Order of two Bloch levels at Γ in a hexagonal lattice with plane group p6

A particle in the infinite continuum has H = −∇² + V, with

V = −0.6 C₁ − 0.5 C₂
C₁ = cos(3x − y) + cos(2x − 3y) + cos(x + 2y)
C₂ = cos 3x + cos 3y + cos(3x − 3y)

The coordinates are the phases bᵢ·r of the cell's reciprocal basis, so ∇² = ∂x² + ∂x∂y + ∂y², with energies in units of ħ²b₁²/2m. Reciprocal vectors G = (h, j) have integer entries, and |G|² = h² + hj + j².

At Bloch vector k = (0, 0), sector A is odd under (x, y) → (y, −x + y). Sector B is even under (y, −x + y). Bound their lowest levels, E_A and E_B, and Δ = E_B − E_A.

Bounds are rounded outwards (lower ones down, upper ones up). Percentages, and bounds on Δ for this V, come from the printed numbers.

Term by term, V ≥ v = −(0.6×3 + 0.5×3) = −3.3.

Sector A has symmetrized waves of kinetic energy 1, 3, 4, …, of which 13 are needed.

function | kinetic energy t | mean square
f₁ = sin x − sin y − sin(x − y) | 1 | 3/2
f₂ = sin(2x − y) − sin(x − 2y) − sin(x + y) | 3 | 3/2
f₃ = sin 2x − sin 2y − sin(2x − 2y) | 4 | 3/2
f₄ = sin(3x − y) − sin(2x − 3y) − sin(x + 2y) | 7 | 3/2
f₅ = sin(3x − 2y) − sin(2x + y) − sin(x − 3y) | 7 | 3/2
f₆ = sin 3x − sin 3y − sin(3x − 3y) | 9 | 3/2
f₇ = sin(4x − 2y) − sin(2x − 4y) − sin(2x + 2y) | 12 | 3/2
f₈ = sin(4x − y) − sin(3x − 4y) − sin(x + 3y) | 13 | 3/2
f₉ = sin(4x − 3y) − sin(3x + y) − sin(x − 4y) | 13 | 3/2
f₁₀ = sin 4x − sin 4y − sin(4x − 4y) | 16 | 3/2
f₁₁ = sin(5x − 2y) − sin(3x − 5y) − sin(2x + 3y) | 19 | 3/2
f₁₂ = sin(5x − y) − sin(4x − 5y) − sin(x + 4y) | 21 | 3/2
f₁₃ = sin(5x − 4y) − sin(4x + y) − sin(x − 5y) | 21 | 3/2

C₁f₁ = −(1/2) f₂ + (1/2) f₃ + (1/2) f₅ − (1/2) f₆ − (1/2) f₇ + (1/2) f₈
C₂f₁ = −(1/2) f₃ + (1/2) f₄ − (1/2) f₅ − (1/2) f₈ + (1/2) f₉ + (1/2) f₁₀
Vf₁ = 0.3 f₂ − 0.05 f₃ − 0.25 f₄ − 0.05 f₅ + 0.3 f₆ + 0.3 f₇ − 0.05 f₈ − 0.25 f₉ − 0.25 f₁₀
C₁f₂ = −(1/2) f₁ − (1/2) f₃ − (1/2) f₅ − (1/2) f₉ − (1/2) f₁₀ + (1/2) f₁₁
C₂f₂ = f₂ − f₇ + (1/2) f₁₂ + (1/2) f₁₃
Vf₂ = 0.3 f₁ − 0.5 f₂ + 0.3 f₃ + 0.3 f₅ + 0.5 f₇ + 0.3 f₉ + 0.3 f₁₀ − 0.3 f₁₁ − 0.25 f₁₂ − 0.25 f₁₃

So f₁ has energy θ = 1, and squared couplings (after normalization) w₂ = 0.3² = 0.09, w₃ = 0.05² = 0.0025, w₄ = 0.25² = 0.0625, w₅ = 0.05² = 0.0025, w₆ = 0.3² = 0.09, w₇ = 0.3² = 0.09, w₈ = 0.05² = 0.0025, w₉ = 0.25² = 0.0625 and w₁₀ = 0.25² = 0.0625. Orthogonal to f₁ and f₂, H ≥ t + v ≥ 4 − 3.3 = 0.7. So E = 0.61 is a lower bound if the Schur complement of H − E on f₁ and f₂ is nonnegative. Each other function lowers that by at most the product of its couplings over t + v − E, which leaves 3/2 × [[a, b], [b, c]], with
a = 0.39 − 0.0025/0.09 − 0.065/3.09 − 0.09/5.09 − 0.09/8.09 − 0.065/9.09 − 0.0625/12.09 ≥ 0.3
c = 1.89 − 0.09/0.09 − 0.09/3.09 − 0.25/8.09 − 0.09/9.09 − 0.09/12.09 − 0.09/15.09 − 0.125/17.09 ≥ 0.799
|b| = |0.3 + 0.015/0.09 + 0.015/3.09 − 0.15/8.09 + 0.075/9.09 + 0.075/12.09| ≤ 0.468
As a > 0 and ac ≥ b², E_A ≥ 0.61. From above, f₁ + u f₂ has energy (1 + 0.6 u + 2.5 u²)/(1 + u²), and u = −0.19 gives E_A ≤ 0.95.

Sector B starts at t = 0, 1, 3, …, of which eleven are needed.

function | t | mean square
g₁ = 1 | 0 | 1
g₂ = cos x + cos y + cos(x − y) | 1 | 3/2
g₃ = cos 2x + cos 2y + cos(2x − 2y) | 4 | 3/2
g₄ = cos(3x − y) + cos(2x − 3y) + cos(x + 2y) | 7 | 3/2
g₅ = cos 3x + cos 3y + cos(3x − 3y) | 9 | 3/2
g₆ = cos(4x − y) + cos(3x − 4y) + cos(x + 3y) | 13 | 3/2
g₇ = cos(5x − 3y) + cos(3x + 2y) + cos(2x − 5y) | 19 | 3/2
g₈ = cos(5x − 4y) + cos(4x + y) + cos(x − 5y) | 21 | 3/2
g₉ = cos(6x − 2y) + cos(4x − 6y) + cos(2x + 4y) | 28 | 3/2
g₁₀ = cos(6x − 4y) + cos(4x + 2y) + cos(2x − 6y) | 28 | 3/2
g₁₁ = cos(6x − y) + cos(5x − 6y) + cos(x + 5y) | 31 | 3/2

C₁g₁ = g₄
C₂g₁ = g₅
Vg₁ = −0.6 g₄ − 0.5 g₅
C₁g₄ = (3/2) g₁ + g₄ + g₈ + (1/2) g₉
C₂g₄ = (1/2) g₂ + (1/2) g₃ + (1/2) g₆ + (1/2) g₇ + (1/2) g₁₀ + (1/2) g₁₁
Vg₄ = −0.9 g₁ − 0.25 g₂ − 0.25 g₃ − 0.6 g₄ − 0.25 g₆ − 0.25 g₇ − 0.6 g₈ − 0.3 g₉ − 0.25 g₁₀ − 0.25 g₁₁

Here θ = 0, and w₄ = 0.6²×(3/2) = 0.54 and w₅ = 0.5²×(3/2) = 0.375. Keeping g₁ and g₄, with E = −2.31 below 1 − 3.3:
a = 2.31 − 0.375/8.01 ≥ 2.263
c = 13.065 − 0.09375/0.01 − 0.09375/3.01 − 0.09375/12.01 − 0.09375/18.01 − 0.54/20.01 − 0.22875/27.01 − 0.09375/30.01 ≥ 3.607
b = −0.9
As a > 0 and ac ≥ b², E_B ≥ −2.31. From above, g₁ + u g₄ has energy (−1.8 u + 9.6 u²)/(1 + 1.5 u²), and u = 0.093 gives E_B ≤ −0.08.

So far −3.26 ≤ Δ ≤ −0.69, which already puts B lower. Now let P project on a sector's n functions of least kinetic energy, listed above or not. Ritz's upper bound ignores the rest. Schur's lower bound keeps the couplings to them, but lowers V to −3.3 among them. Aronszajn's lowers W = V + 3.3 ≥ 0 to WP(PWP)⁻¹PW, and also bounds the second level, which Temple's inequality needs.

sector | n | Ritz (upper) | Schur | Aronszajn | Temple | (upper − best lower)/splitting | time
A | 1 | 1.00 | −0.37 | −0.35 | no bound | 131% | 3 ms
A | 3 | 0.939 | 0.869 | 0.871 | 0.653 | 6.6% | 3 ms
A | 7 | 0.914 | 0.893 | 0.893 | 0.779 | 2.0% | 3 ms
A | 16 | 0.898093 | 0.898052 | 0.898052 | 0.897337 | 0.0040% | 4 ms
A | 37 | 0.89805652 | 0.89805650 | 0.89805650 | 0.89805627 | 1.9×10⁻⁶% | 6 ms
B | 1 | 0.00 | −2.31 | −2.31 | no bound | 224% | 3 ms
B | 3 | 0.00 | −0.22 | −0.20 | −4.01 | 19% | 3 ms
B | 7 | −0.1302 | −0.1321 | −0.1320 | −0.1633 | 0.17% | 3 ms
B | 16 | −0.13143 | −0.13181 | −0.13180 | −0.14299 | 0.036% | 4 ms
B | 36 | −0.13176424 | −0.13176435 | −0.13176435 | −0.13177179 | 1.1×10⁻⁵% | 5 ms

Hence −1.02982087 ≤ Δ ≤ −1.02982074, and B is lower. Among all the levels at this k (uncertified), E_A is band 7 and E_B is band 1.

First-order perturbation theory gives Δ = −1. Second order gives 1 − 0.09/2 − 0.0025/3 − 0.065/6 − 0.09/8 − 0.09/11 − 0.065/12 − 0.0625/15 ≈ 0.9143 for A, which is provably too high, by about 1.6% of |Δ|. For B it gives 0 − 0.54/7 − 0.375/9 ≈ −0.1188, which is provably too high, by about 1.3% of |Δ|.

With λV in place of V, the two unrounded second-order sums predict Δ ≈ −1 − 0.03313 λ².

λ | predicted | certified Δ
−1 | −1.03 | [−1.04, −1.03]
0.25 | −1.00 | [−1.01, −1.00]
0.5 | −1.01 | [−1.01, −1.00]
1 | −1.03 | [−1.03, −1.02]
2 | −1.13 | [−1.23, −1.22]
4 | −1.53 | [−2.81, −2.80]